Critical couplings of the finite-range well (1 − r²)²/r^(3/2), from Birman–Schwinger traces

In the continuum in three dimensions, H = −∇² − g v(r) (ħ = 1, mass ½), with v(r) = (1 − r²)²/r^(3/2) for r < 1 and v = 0 beyond. Bound states with ℓ = 0 appear at couplings g₁ < g₂ < …. Bound the first two from the sums Tₙ = Σⱼ gⱼ⁻ⁿ, then repeat for ℓ = 1 and for ℓ = 2.

Bounds are rounded outwards (lower ones down, upper ones up). Percentages come from the printed numbers.

At zero energy the radial function is f, with f″ + 2f′/r = −g v f and f(0) = 1. It joins 1/r at r = 1 when the Jost function D(g) = f(1) + f′(1) vanishes. In f = Σ(−g)ⁿfₙ, with f₀ = 1, the step from v fₙ to fₙ₊₁ turns r^p into r^(p+2)/((p + 2)(p + 3)). With D = Σ(−g)ⁿdₙ, so that dₙ₊₁ = ∫₀¹ r v fₙ dr:

v f₀ = 1/r^(3/2) − 2√r + r^(5/2)
f₁ = 4√r/3 − 8r^(5/2)/35 + 4r^(9/2)/99
d₁ = 2 − 4/5 + 2/9 = 64/45 ≈ 1.422222
v f₁ = 4/(3r) − 304r/105 + 6344r³/3465 − 1072r⁵/3465 + 4r⁷/99
f₂ = 2r/3 − 76r³/315 + 3172r⁵/51975 − 134r⁷/24255 + 2r⁹/4455
d₂ = 4/3 − 304/315 + 6344/17325 − 1072/24255 + 4/891 = 758272/1091475 ≈ 0.6947223
d₃ ≈ 0.1725295, d₄ ≈ 0.02598334, d₅ ≈ 0.002628159, d₆ ≈ 0.0001909170

Decimals are shown rounded, and later steps use unrounded values. D is the determinant Π(1 − g/gⱼ) of a positive kernel, so T₁ = d₁, T₂ = d₁T₁ − 2d₂, and so on by Newton's identities:

T₂ = 4096/2025 − 1516544/1091475 = 1024/1617 ≈ 0.6332715
T₃ = 65536/72765 − 48529408/49116375 + 122203901056/236102414625 = 16719232/38864595 ≈ 0.4301918
T₄ ≈ 0.6118284 − 0.4399478 + 0.2453753 − 0.1039334 ≈ 0.3133225
T₅ ≈ 0.2321951, T₆ ≈ 0.1729195

Positivity means Tₙ^(−1/n) < g₁ < Tₙ₋₁/Tₙ. By Bonferroni's inequalities, the first zero of D cut off at order n is a lower bound for odd n and an upper one for even n. A validated node count gives 1.339965 < g₁ < 1.339966, and brackets give each printed bound's relative error, from the middle of that interval.

n | Tₙ^(−1/n) | Tₙ₋₁/Tₙ | zero at order n
1 | 0.70 (48%) | none | 0.70 (48%)
2 | 1.256 (6.3%) | 2.25 (68%) | none
3 | 1.324 (1.2%) | 1.48 (10%) | 1.19 (11%)
4 | 1.3366 (0.25%) | 1.374 (2.5%) | 1.386 (3.4%)
5 | 1.33915 (0.061%) | 1.3494 (0.70%) | 1.3363 (0.27%)
6 | 1.33975 (0.016%) | 1.3428 (0.21%) | 1.34025 (0.021%)

Four traces also define a 2×2 Ritz problem, (T₁ − gT₂)(T₃ − gT₄) = (T₂ − gT₃)², or g² − 12.96963g + 15.78616 = 0. Its roots G₁ ≈ 1.35971 and G₂ ≈ 11.610 give g₁ ≤ 1.360, 1.7 times closer than T₃/T₄, and g₂ ≤ 11.61. Taking G₂⁻⁴ ≈ 0.0000550 out of T₄ raises that trace's bound from 1.336601 to g₁ ≥ 1.336660, which removes 1.8% of its error. Taking G₁⁻² ≈ 0.54089 out of T₂ gives g₂ ≥ 3.29, which is 23% below the node count's g₂ ≈ 4.2939.

For ℓ = 1, the divisor is (p + 2)(p + 5) and D = f(1) + f′(1)/3:
v f₀ = 1/r^(3/2) − 2√r + r^(5/2)
f₁ = 4√r/7 − 8r^(5/2)/55 + 4r^(9/2)/135
d₁ = 2/3 − 4/15 + 2/27 = 64/135 ≈ 0.4740741
v f₁ = 4/(7r) − 496r/385 + 9272r³/10395 − 304r⁵/1485 + 4r⁷/135
f₂ = r/7 − 248r³/3465 + 1159r⁵/51975 − 152r⁷/51975 + r⁹/3645
d₂ = 4/21 − 496/3465 + 9272/155925 − 304/31185 + 4/3645 = 137728/1403325 ≈ 0.09814405
d₃ ≈ 0.01201390, d₄ ≈ 0.0009904513
T₂ = 4096/18225 − 275456/1403325 = 13312/467775 ≈ 0.02845813
T₃ = 851968/63149625 − 8814592/189448875 + 45951463232/1274953038975 ≈ 0.003005401
T₄ ≈ 0.00142478254 − 0.00279299579 + 0.00569547707 − 0.00396180516 ≈ 0.0003654587
Then g² − 64.13520g + 449.5552 = 0, so 7.23 ≤ g₁ ≤ 8.01 and, from T₃, 9.8 ≤ g₂ ≤ 56.2.

For ℓ = 2, the divisor is (p + 2)(p + 7) and D = f(1) + f′(1)/5:
v f₀ = 1/r^(3/2) − 2√r + r^(5/2)
f₁ = 4√r/11 − 8r^(5/2)/75 + 4r^(9/2)/171
d₁ = 2/5 − 4/25 + 2/45 = 64/225 ≈ 0.2844444
v f₁ = 4/(11r) − 688r/825 + 28232r³/47025 − 656r⁵/4275 + 4r⁷/171
f₂ = 2r/33 − 86r³/2475 + 14116r⁵/1175625 − 164r⁷/89775 + 2r⁹/10773
d₂ = 4/55 − 688/12375 + 28232/1175625 − 656/149625 + 4/7695 = 2761216/74064375 ≈ 0.03728130
d₃ ≈ 0.003018837, d₄ ≈ 0.0001707424
T₂ = 4096/50625 − 5522432/74064375 = 17408/2743125 ≈ 0.006346047
T₃ ≈ 0.00180509779 − 0.01060445796 + 0.00905650984 ≈ 0.0002571497
T₄ ≈ 0.000073144796 − 0.000236588864 + 0.000858691303 − 0.000682969473 ≈ 0.00001227776
Then g² − 157.8089g + 2788.332 = 0, so 16.89 ≤ g₁ ≤ 20.3 and, from T₄, 19.9 ≤ g₂ ≤ 138.

In these two cases node counts give g₁ ≈ 7.4164 and 17.868, and g₂ ≈ 13.682 and 27.444, so g₂/g₁ goes from 3.20 to 1.84 and 1.54. Bargmann's 1/T₁ now falls short of g₁ by 72% and 80%, and T₂^(−1/2) by 20% and 30%. Since 11.61 < 16.89, the second ℓ = 0 level binds before the first ℓ = 2 level.